A one-dimensional cluster ABCD with contact forces

The real line holds one particle A of mass 1, one particle B of mass 2, one particle C of mass 1 and a fixed centre D. H = Σpᵢ²/2mᵢ + Σgᵢⱼδ(xᵢ − xⱼ) over six pairs (ħ = 1), where g(AB) = 1, g(AC) = −1, g(AD) = −2, g(BC) = −1, g(BD) = −2 and g(CD) = −1. Is ABCD stable, and where is the bottom E of its spectrum?

Decimal bounds, including those on the margin of stability, are rounded outwards (lower ones down, upper ones up). Percentages come from the printed bounds.

A pair of reduced mass μ has the cusp exp(−κ|x|), with κ = −μg: κ(AB) = −1 × 2/3 = −2/3, κ(AC) = 1 × 1/2 = 1/2, κ(AD) = 2 × 1 = 2, κ(BC) = 1 × 2/3 = 2/3, κ(BD) = 2 × 2 = 4 and κ(CD) = 1 × 1 = 1. So AC is bound at −½ × 1/2 × 1 = −1/4, AD is bound at −½ × 2 × 2 = −2, BC is bound at −½ × 2/3 × 1 = −1/3, BD is bound at −½ × 4 × 2 = −4 and CD is bound at −½ × 1 × 1 = −1/2.

Share each particle's kinetic energy equally among its attractive pairs (two for A, two for B, three for C), which then have reduced masses μ(AC) = 6/5, μ(AD) = 2, μ(BC) = 12/7, μ(BD) = 4 and μ(CD) = 3. Dropping the AB repulsion leaves E ≥ −Σμg²/2 = −1047/70 ≥ −14.9572.

Barta: E is at least the least Hψ/ψ of any positive ψ. The product ψ of the six cusps cancels every δ, and decays in each gap at the rate a = Σκ of the pairs spanning it. With vᵢ = −∂ᵢ ln ψ/mᵢ, the twelve orderings up to reflection have
ordering | a | v | Hψ/ψ = −Σ½mv² | probability, rounded to sum to 1
ABCD | 11/6, 43/6, 7 | −11/6, −8/3, 1/6, 0 | −317/36 | 0.0362
ABDC | 11/6, 43/6, 13/6 | −11/6, −8/3, 0, 13/6 | −401/36 | 0.1170
ACBD | 11/6, 3, 7 | −11/6, −7/6, −2, 0 | −229/36 | 0.0865
ACDB | 11/6, 3, 4 | −11/6, −7/6, 0, 2 | −229/36 | 0.1514
ADBC | 11/6, 29/6, 13/6 | −11/6, 0, 4/3, 13/6 | −209/36 | 0.1735
ADCB | 11/6, 29/6, 4 | −11/6, 0, 5/6, 2 | −217/36 | 0.0939
BACD | 4, 43/6, 7 | −2, −19/6, 1/6, 0 | −325/36 | 0.0166
BADC | 4, 43/6, 13/6 | −2, −19/6, 0, 13/6 | −409/36 | 0.0536
BCAD | 4, 29/6, 7 | −2, −5/6, −13/6, 0 | −241/36 | 0.0246
BDAC | 4, 3, 13/6 | −2, 0, 5/6, 13/6 | −241/36 | 0.1281
CABD | 13/6, 3, 7 | −13/6, −5/6, −2, 0 | −241/36 | 0.0732
CBAD | 13/6, 29/6, 7 | −13/6, −4/3, −13/6, 0 | −233/36 | 0.0454
The least value, in BADC, proves E ≥ −409/36 ≥ −11.3612. The probabilities go as 1/Πa, and averaging with their unrounded values gives E ≤ −7.2735.

The v need not be a gradient. Squaring ∂ᵢ + mᵢvᵢ proves E ≥ −max Σ½mv² whenever the separation speeds of two neighbours, before and after their exchange, add up to at least −2g: −2 for AB, 2 for AC, 4 for AD, 2 for BC, 4 for BD and 2 for CD. The centre D keeps v = 0. The optimum rounds to this, with v reversed and negated in mirror images.
ordering | v | Σ½mv²
ABCD | −1.65, −2.46, −0.26, 0 | 7.44665
ABDC | −1.41, −2.22, 0, 1.74 | 7.43625
ACBD | −2.16, −1.71, −1.91, 0 | 7.44295
ACDB | −2.16, −1.22, 0, 2.09 | 7.4451
ADBC | −1.8, 0, 1.78, 2.31 | 7.45645
ADCB | −2.04, 0, 0.78, 2.25 | 7.4475
BACD | −1.76, −2.95, −0.27, 0 | 7.4853
BADC | −1.51, −2.7, 0, 1.73 | 7.42155
BCAD | −2.18, −1.28, −1.96, 0 | 7.4924
BDAC | −1.96, 0, 1.3, 2.36 | 7.4714
CABD | −2.4, −0.85, −2.04, 0 | 7.40285
CBAD | −2.49, −1.39, −2.2, 0 | 7.45215
In ABDC, for instance, AB has −0.81 − 1.19 = −2 with BADC, BD has 2.22 + 1.78 = 4 with ADBC and DC has 1.74 + 0.26 = 2 with ABCD. Hence E ≥ −7.4924.

For an upper bound, let the rate in a gap depend freely on the two groups that it separates: a = 1.9 for A–BCD, 4.1 for B–ACD, 2.1 for C–ABD, 7.2 for D–ABC, 6.7 for AB–CD, 3.3 for AC–BD and 5.2 for AD–BC.
ordering | probability | v | Σ½mv² | contacts Σga
ABCD | 0.0391 | −1.9, −2.4, −0.5, 0 | 7.690 | 1.9 − 6.7 − 7.2 = −12
ABDC | 0.1340 | −1.9, −2.4, 0, 2.1 | 9.770 | 1.9 − 13.4 − 2.1 = −13.6
ACBD | 0.0794 | −1.9, −1.4, −1.95, 0 | 6.588 | −1.9 − 3.3 − 14.4 = −19.6
ACDB | 0.1394 | −1.9, −1.4, 0, 2.05 | 6.988 | −1.9 − 3.3 − 8.2 = −13.4
ADBC | 0.1727 | −1.9, 0, 1.55, 2.1 | 6.413 | −3.8 − 10.4 − 2.1 = −16.3
ADCB | 0.0884 | −1.9, 0, 1.1, 2.05 | 6.613 | −3.8 − 5.2 − 4.1 = −13.1
BACD | 0.0181 | −2.05, −2.6, −0.5, 0 | 7.708 | 4.1 − 6.7 − 7.2 = −9.8
BADC | 0.0621 | −2.05, −2.6, 0, 2.1 | 9.788 | 4.1 − 13.4 − 2.1 = −11.4
BCAD | 0.0233 | −2.05, −1.1, −2, 0 | 6.808 | −4.1 − 5.2 − 14.4 = −23.7
BDAC | 0.1261 | −2.05, 0, 1.2, 2.1 | 7.128 | −8.2 − 6.6 − 2.1 = −16.9
CABD | 0.0718 | −2.1, −1.2, −1.95, 0 | 6.728 | −2.1 + 3.3 − 14.4 = −13.2
CBAD | 0.0456 | −2.1, −1.55, −2, 0 | 6.608 | −2.1 + 5.2 − 14.4 = −11.3
The unrounded entries give E ≤ −7.3325, and sums of 3, 8 and 24 such functions give −7.3416, −7.3658 and −7.3779 (1.2 s).

Against E ≤ −7.3779, relative gaps are 103% for shared kinetic energy, 54% for Barta and 0.93% for the unrounded v, whose bound is −7.4465 (30 ms). Dropping the AB repulsion lowers that to −8.702. Uncertified, the optimum's multipliers (and the trial state) give probability 0.164 (0.170) to ADBC, 0.164 (0.145) to ABDC and 0.131 (0.137) to ACDB, the trial state's three likeliest orderings, while ⟨δ⟩ is 1.02 (1.08) for AB, 1.13 (1.10) for AC, 1.81 (1.81) for AD, 1.51 (1.47) for BC, 3.96 (3.96) for BD and 1.73 (1.73) for CD.

The same bound on the fragments gives thresholds of at least −5.6126 for A + BCD, at least −4.9262 for C + ABD, −17/4 for AC + BD, at least −3.3865 for B + ACD, −7/3 for AD + BC, at least −0.5472 for D + ABC and −1/2 for AB + CD. So ABCD is stable, by at least 1.7653, or about 24% of |E|.